A particle in a wavy disc with the harmonics 1, 4 and 6

A hard wall follows (ρ cos t, ρ sin t), with ρ = 1 + 0.3 cos t + 0.05 cos 4t + 0.02 cos 6t. Bound the lowest eigenvalue λ of the continuum −∇² inside.

Bounds, including those on the sums u and v, are rounded outwards (lower ones down, upper ones up). Percentages come from the printed bounds.

The area is 1.04645π, so Faber–Krahn gives λ ≥ 5.526. In polar coordinates, these two sums solve −∇²ψ = k²ψ exactly, for k = 2.32 and 2.41:

u = J₀(2.32r) + 0.71 J₁(2.32r) cos θ + 0.07 J₂(2.32r) cos 2θ − 0.11 J₃(2.32r) cos 3θ + 1.2 J₄(2.32r) cos 4θ − 1.7 J₅(2.32r) cos 5θ + 5.3 J₆(2.32r) cos 6θ
v = J₀(2.41r) + 0.85 J₁(2.41r) cos θ + 0.01 J₂(2.41r) cos 2θ + 0.02 J₃(2.41r) cos 3θ + 0.7 J₄(2.41r) cos 4θ − 0.52 J₅(2.41r) cos 5θ + 2.7 J₆(2.41r) cos 6θ

Along the part of the wall that symmetry doesn't repeat, with each term rounded to three decimals and left out if that gives zero:

t | r | u on the wall | v on the wall
0° | 1.370 | −0.314 + 0.192 + 0.034 − 0.037 + 0.188 − 0.093 + 0.082 = 0.052 | −0.345 + 0.187 + 0.005 + 0.007 + 0.122 − 0.033 + 0.051 = −0.006
15° | 1.315 | −0.277 + 0.220 + 0.029 − 0.025 + 0.083 − 0.020 = 0.010 | −0.312 + 0.225 + 0.004 + 0.005 + 0.054 − 0.007 = −0.031
30° | 1.215 | −0.192 + 0.248 + 0.017 − 0.065 + 0.049 − 0.043 = 0.014 | −0.235 + 0.269 + 0.002 − 0.043 + 0.017 − 0.027 = −0.017
45° | 1.162 | −0.141 + 0.222 + 0.020 − 0.113 + 0.033 = 0.021 | −0.185 + 0.246 − 0.004 − 0.075 + 0.012 = −0.006
60° | 1.145 | −0.123 + 0.161 − 0.016 + 0.027 − 0.054 − 0.022 + 0.031 = 0.004 | −0.168 + 0.180 − 0.002 − 0.005 − 0.036 − 0.008 + 0.020 = −0.019
75° | 1.103 | −0.077 + 0.089 − 0.028 + 0.018 + 0.048 − 0.035 = 0.015 | −0.123 + 0.100 − 0.004 − 0.003 + 0.032 − 0.013 = −0.011
90° | 1.030 | 0.008 − 0.030 + 0.076 − 0.017 = 0.037 | −0.040 − 0.004 + 0.050 − 0.011 = −0.005
105° | 0.947 | 0.112 − 0.102 − 0.024 − 0.013 + 0.028 + 0.018 = 0.019 | 0.065 − 0.119 − 0.004 + 0.003 + 0.019 + 0.007 = −0.029
120° | 0.845 | 0.247 − 0.206 − 0.012 − 0.013 − 0.019 + 0.005 + 0.006 = 0.008 | 0.203 − 0.244 − 0.002 + 0.003 − 0.013 + 0.002 + 0.004 = −0.047
135° | 0.738 | 0.391 − 0.290 − 0.007 − 0.023 − 0.004 = 0.067 | 0.353 − 0.349 + 0.001 − 0.016 − 0.001 = −0.012
150° | 0.695 | 0.448 − 0.351 + 0.009 − 0.009 − 0.004 − 0.002 = 0.091 | 0.412 − 0.424 + 0.001 − 0.006 − 0.001 − 0.001 = −0.019
165° | 0.735 | 0.395 − 0.396 + 0.017 + 0.007 + 0.011 + 0.001 = 0.035 | 0.356 − 0.477 + 0.003 − 0.001 + 0.008 + 0.001 = −0.110
180° | 0.770 | 0.348 − 0.413 + 0.021 + 0.011 + 0.027 + 0.007 + 0.003 = 0.004 | 0.308 − 0.495 + 0.003 − 0.002 + 0.018 + 0.003 + 0.002 = −0.163

A fine grid with a bound on the second derivative proves u ≥ 0.0025 and v ≤ −0.0027 on the whole wall. As v(0) = 1, a nodal domain of v lies inside, so λ ≤ 2.41² = 5.8081. If u were negative somewhere inside, that nodal domain would have the level 2.32², and so by Faber–Krahn an area of at least 1.074π. The area 1.04645π is too small. So u is positive, and by Barta λ ≥ 2.32² = 5.3824, which falls short of the first bound. Linear programs for the coefficients, which must leave a margin for the gaps in the grid, give:

highest order | lower | upper | gap/upper | time
0 | 3.0 | 12.0 | 75% | 0.3 s
1 | 4.71 | 6.17 | 24% | 0.3 s
2 | 5.02 | 6.14 | 18% | 0.4 s
4 | 5.36 | 5.82 | 7.9% | 0.5 s
7 | 5.52 | 5.69 | 3.0% | 0.9 s
11 | 5.570 | 5.634 | 1.1% | 1.2 s
17 | 5.576 | 5.627 | 0.91% | 2.0 s

The best lower bound, 5.576, beats Faber–Krahn by 0.90%.